Second-order bounds on the occupation of 4π in HOCa

HOCa is linear, in the order H–O–Ca along z. It has O–H = 0.96 Å and O–Ca = 1.97 Å. Ĥ is the Coulomb Hamiltonian of 9 electrons (20 more are frozen) in 9 orbitals: 7σ² 8σ² 3π⁴ 9σ¹ of Hartree–Fock (ROHF) in cc-pVDZ, and the 4 virtual combinations closest to the ANO-RCC-MB space. Its rounded integrals define a finite-basis problem, not the continuum one. Energies are in Eh, with totals counted from E(ROHF) = −752.253 Eh. The spin-averaged Fock levels are 7σ −1.186 (63% on O), 8σ −0.583 (78% on O), 3π −0.423 (98% on O), 9σ −0.082 (99% on Ca), 4π 0.083 (98% on Ca), 10σ 0.166 (93% on Ca) and 11σ 0.661 (66% on H). Percentages are uncertified weights of orbitals on atoms and, below, of vectors in excitations i → a of the ROHF determinant (only the largest are listed).

ψ is the lowest of 2308 ²A₁ states (in C₂v), and A is the occupation of 4π, the number of electrons in that shell. Operators are projected on these states. Enclose ⟨A⟩ in ψ with a width quadratic in the error of the trial states φ: configuration interaction truncated by excitation rank. A sharp floor under the second level may be used. Bounds are rounded outwards. Widths are taken from the printed bounds; other table entries, intermediate steps and diagnostics use unrounded values.

As exceptions, shares of the width and ratios quoted in the text come from the printed numbers. The bound s on the sine of φ's angle to ψ is rounded up.

The one-electron matrix of A has the rounded eigenvalues 0 (×7), 1 (×2). Filling the unrounded ones from either end with 5 up spins and 4 down spins gives A₋ = 0 ≤ A ≤ A₊ = 4. The second ²A₁ level (93% 9σ → 10σ), rounded down, is β = 0.166. A verified Cholesky factorization of Ĥ − β plus a rank-one term proves that only ψ lies below it (this step needs the whole matrix, and is not timed below). Let E and a be the means in φ, r = (Ĥ − E)φ, σ = ‖r‖ and f = (A − a)φ. By Temple and Eckart, the sine of φ's angle to ψ is at most s = σ/√(σ² + (β − E)²).

For x ⊥ φ, subtracting [Ĥ, |x⟩⟨φ| − |φ⟩⟨x|] from A leaves ⟨A⟩ unchanged since ψ is an eigenstate (the hypervirial theorem). In φ, the mean becomes a′ = a − 2⟨r, x⟩ and the spread ρ = ‖f − Kx‖, where K is Ĥ − E projected off φ. Splitting ψ along and across φ then puts ⟨A⟩ between a′ ∓ 2sρ + s²(A∓ − a′ ∓ 2σ‖x‖), and solving Kx ≈ f removes the term linear in s.

CISDTQ has E = −0.0259 and σ = 0.005246, so s = 0.005246/√(0.005246² + 0.1919²) ≈ 0.0274. It has a = 0.00922, ‖f‖ = 0.1088 and ⟨r, f⟩ = 0. On f, K has mean 0.78716 and root mean square 0.95659, so the best multiple is x = (0.78716/0.95659²) f = 0.860 f, with ρ = 0.1088×√(1 − (0.78716/0.95659)²) ≈ 0.0618. With x minimizing ρ among m vectors f, Kf, …:
m | ms | ρ | ‖x‖ | a′ | 2sρ | lower | upper
0 | – | 0.109 | 0 | 0.00922 | 0.00594 | 0.003 | 0.019
1 | 28 | 0.0618 | 0.0936 | 0.00922 | 0.00338 | 0.0058 | 0.0156
2 | 59 | 0.0473 | 0.139 | 0.00927 | 0.00259 | 0.0066 | 0.0149
4 | 110 | 0.0283 | 0.207 | 0.00923 | 0.00155 | 0.0076 | 0.0138
8 | 170 | 0.00693 | 0.264 | 0.00925 | 0.000379 | 0.0088 | 0.0127
16 | 270 | 0.00100 | 0.271 | 0.00925 | 5.46×10⁻⁵ | 0.0091 | 0.0123
32 | 460 | 9.49×10⁻⁶ | 0.272 | 0.00925 | 5.19×10⁻⁷ | 0.0092 | 0.0123

At m = 16 the bounds are 0.00925 − 5.46×10⁻⁵ − 0.000747×(0.009 + 0.0028) and 0.00925 + 5.46×10⁻⁵ + 0.000747×(3.991 + 0.0028). The two terms in ρ are then 3.4% of the width, against 74% at m = 0. The last x is 58% 3π → 4π, 20% 3π 9σ → 4π 10σ and 12% 3π² → 4π², and its largest contributions to a′ − a are 6.5×10⁻⁶ (8σ² 3π² 9σ → 4π² 10σ 11σ²), 4.3×10⁻⁶ (7σ 8σ² 3π² → 4π² 10σ 11σ²) and 4.2×10⁻⁶ (8σ² 3π³ → 4π³ 11σ²).

Diagonalization gives 0.009255, from which these errors are counted. Each row uses the first m within 15% of its best width (before clipping to A's range), and the last column divides its width by 0.00925, the distance from ROHF's 0 to the uncertified true 0.00925 (A₋ or A₊ marks a bound no better than that):
φ | dimension | σ | s | error of a | of the last a′ | width at m = 0 | m used | lower | upper | relative width
ROHF | 1 | 0.214 | 0.791 | −0.0093 | −0.0093 | 2.5 | 0 | A₋ | 2.5 | 270
CIS | 17 | 0.214 | 0.791 | −0.0092 | −0.0089 | 2.6 | 0 | A₋ | 2.6 | 280
CISD | 139 | 0.0348 | 0.179 | −0.0014 | −0.00036 | 0.18 | 8 | A₋ | 0.14 | 15
CISDT | 571 | 0.0177 | 0.0918 | −0.00037 | −5.8×10⁻⁵ | 0.063 | 8 | 0.007 | 0.045 | 4.1
CISDTQ | 1345 | 0.00525 | 0.0274 | −3.2×10⁻⁵ | −4.1×10⁻⁶ | 0.016 | 16 | 0.0091 | 0.0123 | 0.35
CISDTQ5 | 1989 | 0.000591 | 0.00308 | −5.5×10⁻⁷ | −4.0×10⁻⁸ | 0.0015 | 32 | 0.009254 | 0.009293 | 0.0042

For ROHF and CIS the commutator gains less than 15%. From CIS to CISDTQ5, s falls 260-fold, the plain width 1700-fold and the corrected one 67000-fold. The largest changes of occupation from ROHF are 7σ −0.005, 8σ −0.018, 3π −0.010, 4π +0.009 and 11σ +0.022 (uncertified).

Changing O–Ca from 1.97 Å, with new orbitals, CISDTQ5 gives:
O–Ca | ROHF | range | s | m | ρ | a′ | lower | upper
2.30 Å | 0 | [0, 4] | 0.0050 | 32 | 2.3×10⁻⁵ | 0.013280 | 0.013279 | 0.013377
2.70 Å | 0 | [0, 4] | 0.0080 | 32 | 4.2×10⁻⁵ | 0.01885 | 0.01884 | 0.01911
3.20 Å | 0 | [0, 4] | 0.013 | 32 | 0.00016 | 0.02969 | 0.02968 | 0.03033

So ⟨A⟩ rises at each step from 1.97 Å to 3.20 Å.